Delsarte–Yudin and Cohn–Woo three-point bounds for 39 particles on the sphere S³ with the Riesz repulsion 1/√r

N = 39 classical particles lie on the unit sphere in ℝ⁴, and r is the chord between two. The energy E sums 1/√r over all 741 pairs, and E₀ is its minimum.

Bounds are rounded outwards (lower ones down, upper ones up). The percentages that pairs and triples leave or close come from the printed bounds, and shares of the slack are rounded so that they add up.

With t = x·y = 1 − r²/2, a pair has f(t) = 1/(2 − 2t)^(1/4). The zonal polynomials of S³ are P₁ = t, P₂ = (4t² − 1)/3, P₃ = 2t³ − t, P₄ = (16t⁴ − 12t² + 1)/5, P₅ = (16t⁵ − 16t³ + 3t)/3, P₆ = (64t⁶ − 80t⁴ + 24t² − 1)/7, … By the addition theorem, each structure factor S_k = 1 + (2/39) Σ_pairs P_k(t) is a sum of squares. For h = Σ c_k P_k,
E = 760.5 c₀ − 19.5 h(1) + Σ_pairs (f − h) + 19.5 Σ_(k≥1) c_k S_k,
so E₀ ≥ 760.5 c₀ − 19.5 h(1) if h ≤ f and c₁, c₂, … ≥ 0.

Where should h touch f? The uniform moments are ⟨t^j⟩ = 0, 1/4, 0, 1/8, 0, 5/64, 0, … If S₁ to S_m vanished, a particle's 38 partners would have Σ t^j = 39⟨t^j⟩ − 1 = −1, 35/4, −1, 31/8, −1, 131/64, −1, … up to j = m. Rule m, the Gauss or Radau quadrature for these sums, puts w partners at each root t of a polynomial. As f's derivatives are nonnegative, its Hermite interpolant there is an h ≤ f. Each has c_k ≥ 0, and proves E₀ ≥ 19.5 Σ w f. The last column is the rule's own 1 + Σ w P_(m+1)(t), which no real configuration can make negative. All entries are calculated from the unrounded t and w.
m | polynomial | t (w) | f(t) | lower bound | S_(m+1)
1 | 38t + 1 | −1/38 (38) | 0.8355 | 619.0 | −12
2 | (t + 1)(148t − 31) | −1 (7.41), 0.209 (30.59) | 0.7071, 0.8918 | 634.1 | −12
3 | 136t² + 12t − 31 | −0.524 (18.29), 0.435 (19.71) | 0.7569, 0.9701 | 642.76 | −5.7
4 | (t + 1)(186t² − 38t − 31) | −1 (2.53), −0.319 (20.23), 0.523 (15.24) | 0.7071, 0.7847, 1.012 | 645.16 | −5.3
5 | 50t³ + 12t² − 21t − 2 | −0.737 (8.41), −0.092 (17.95), 0.589 (11.64) | 0.7325, 0.8226, 1.050 | 646.373 | −2.0
6 | (t + 1)(304t³ + 6t² − 114t − 1) | −1 (0.95), −0.618 (10.23), −0.009 (16.25), 0.607 (10.57) | 0.7071, 0.7456, 0.8391, 1.062 | 646.599 | 0.32
At m = 7, 144t⁴ + 160t³ − 48t² − 60t − 1 has a root outside (−1, 1). Rule 6 has S₈ = 6.5, S₉ = −0.26, S₁₀ = −0.88, S₁₁ = 0.16, S₁₂ = 1.9. Imposing S_k ≥ 0 up to k = 22 gives 646.624.

For an explicit h of degree 5, round the nodes to −0.7, −0.7, −0.1, −0.1, 0.6, 0.6 (doubled where h is tangent). Calculated unrounded and shown to 6 decimals, f's divided differences are
order 0: 0.736428, 0.736428, 0.821097, 0.821097, 1.057371, 1.057371
order 1: 0.108298, 0.141115, 0.186613, 0.337535, 0.660857
order 2: 0.054694, 0.07583, 0.215603, 0.461889
order 3: 0.035227, 0.107517, 0.351836
order 4: 0.055608, 0.187938
order 5: 0.101792
h = 0.736428 + 0.108298(t + 0.7) + 0.054694(t + 0.7)² + 0.035227(t + 0.7)²(t + 0.1) + 0.055608(t + 0.7)²(t + 0.1)² + 0.101792(t + 0.7)²(t + 0.1)²(t − 0.6)
= 0.840736 + 0.206949t + 0.114671t² + 0.105877t³ + 0.1574t⁴ + 0.101792t⁵
= 0.889079 + 0.291698 P₁ + 0.174541 P₂ + 0.103835 P₃ + 0.049188 P₄ + 0.019086 P₅.
Here f − h = (t + 0.7)²(t + 0.1)²(t − 0.6)² f⁽⁶⁾(ξ)/720 ≥ 0, h(1) = 1.52743 and E₀ ≥ 646.35.

Could real particles follow rule 6? Call its shells A, B, C, D. The polynomials ℓ_a = Σ ℓ_ak P_k that are 1 on shell a and 0 on the others are −0.0027 − 0.2054 P₁ − 0.0243 P₂ − 0.8216 P₃, 0.3337 − 0.3632 P₁ + 1.057 P₂ + 1.7538 P₃, 0.3291 − 0.3654 P₁ − 2.0392 P₂ − 1.3447 P₃, 0.34 + 0.934 P₁ + 1.0065 P₂ + 0.4125 P₃. Sums of their products would be uniform averages, so a pair in shell c, at t, would carry 39 Σ ℓ_ak ℓ_bk P_k(t)/n_k − ℓ_a(1)δ_bc − ℓ_b(1)δ_ac triangles with the other sides a and b, where n_k = 1, 4, 9, 16 counts harmonics. The table uses the unrounded t and ℓ, and takes each triangle on one of its sides.
ab on c | Gram determinant | count
AA on A | −4 | 0.054
AB on A | −2.618 | −0.143
AC on A | −1.018 | 0.176
AD on A | −0.154 | −0.138
BB on A | −1.527 | 0.399
BC on A | −0.393 | −0.603
BD on A | −0.0001 | 10.578
CC on A | −0.0003 | 16.533
CD on A | −0.358 | 0.149
DD on A | −1.474 | −0.022
BB on B | −0.618 | −0.07
BC on B | 0.229 | 4.421
BD on B | 0.331 | 4.843
CC on B | 0.618 | 7.23
CD on B | 0.256 | 4.658
DD on B | −0.574 | 0.084
CC on C | 1 | 5.086
CD on C | 0.632 | 4.651
DD on C | 0.257 | 2.974
DD on D | 0.342 | 4.912
The count is negative for AB on A, AD on A, BC on A, DD on A and BB on B. The count is positive, although a negative determinant forbids the triangle, for AA on A, AC on A, BB on A, BD on A, CC on A, CD on A and DD on B.

For three distinct particles x, y, z let u = x·y, v = x·z, p = y·z − uv and q = (1 − u²)(1 − v²). The zonal polynomials of the azimuths about x become Q₀ = 1, Q₁ = p, Q₂ = (3p² − q)/2, Q₃ = (5p³ − 3pq)/2, Q₄ = (35p⁴ − 30p²q + 3q²)/8, Q₅ = (63p⁵ − 70p³q + 15pq²)/8, … Averaged over triples, M_k[i, j] = 37⟨u^i v^j Q_k⟩ + ⟨u^(i+j) (1 − u²)^k⟩ is positive semidefinite, by the same addition theorem, and the Gram determinant requires q ≥ p². A semidefinite program adds this up to total degree D, and interval arithmetic verifies its bound.
D | moments | nearest shells t (w) with w > 0.06, uncertified | lower bound | seconds
12 | 101 | …, −0.98 (0.5), −0.64 (9.2), −0.19 (5.4), 0.05 (12.1), 0.61 (10.3) | no gain | 1.0
14 | 146 | …, −0.26 (2.6), −0.05 (8.7), 0.09 (6.3), 0.61 (8.7), 0.64 (1.6) | 646.635 | 4.8
16 | 203 | …, −0.54 (3.2), −0.16 (6.9), 0.08 (10.3), 0.41 (0.2), 0.61 (10) | 646.657 | 26

The best of 1000 numerical descents has, numerically, 14 kinds of site, with t from −1 to 0.702. Its verified energy gives 646.657 ≤ E₀ ≤ 646.764. Random positions average 666.39, so the correlation energy (the amount that the upper bound saves) is 19.63. Pairs alone leave 0.71% of the correlation energy. Triples close 0% of that at D = 12, 7.9% at D = 14 and 23.6% at D = 16, leaving 0.55%.

At D = 16 the gain over pairs (uncertified) falls to 49% without M₁, 69% without M₂, 55% without M₃, 82% without M₄ and 94% without M₅. It stays above 95% without any one of q ≥ p² and M₀. These tests don't cover the other constraints. S₁ to S₁₀ are 0, 0.00021, 0, 0.00034, 0, 0.064, 0.96, 4.7, 0.59, 0 in the relaxed optimum (where 0 means under 10⁻⁴) and 3.1×10⁻⁸, 0.00047, 0.0020, 0.0014, 0.022, 0.15, 1.4, 3.8, 0.49, 0.47 in the trial. On the trial, the certificate's slack comes from penalized triangles (55%), M₄ (12%), M₃ (9%), the S_k (7%) and smaller terms (17%). No pair's slack can exceed the gap, so interval bounds on it show that a ground state has every r ≥ 0.3.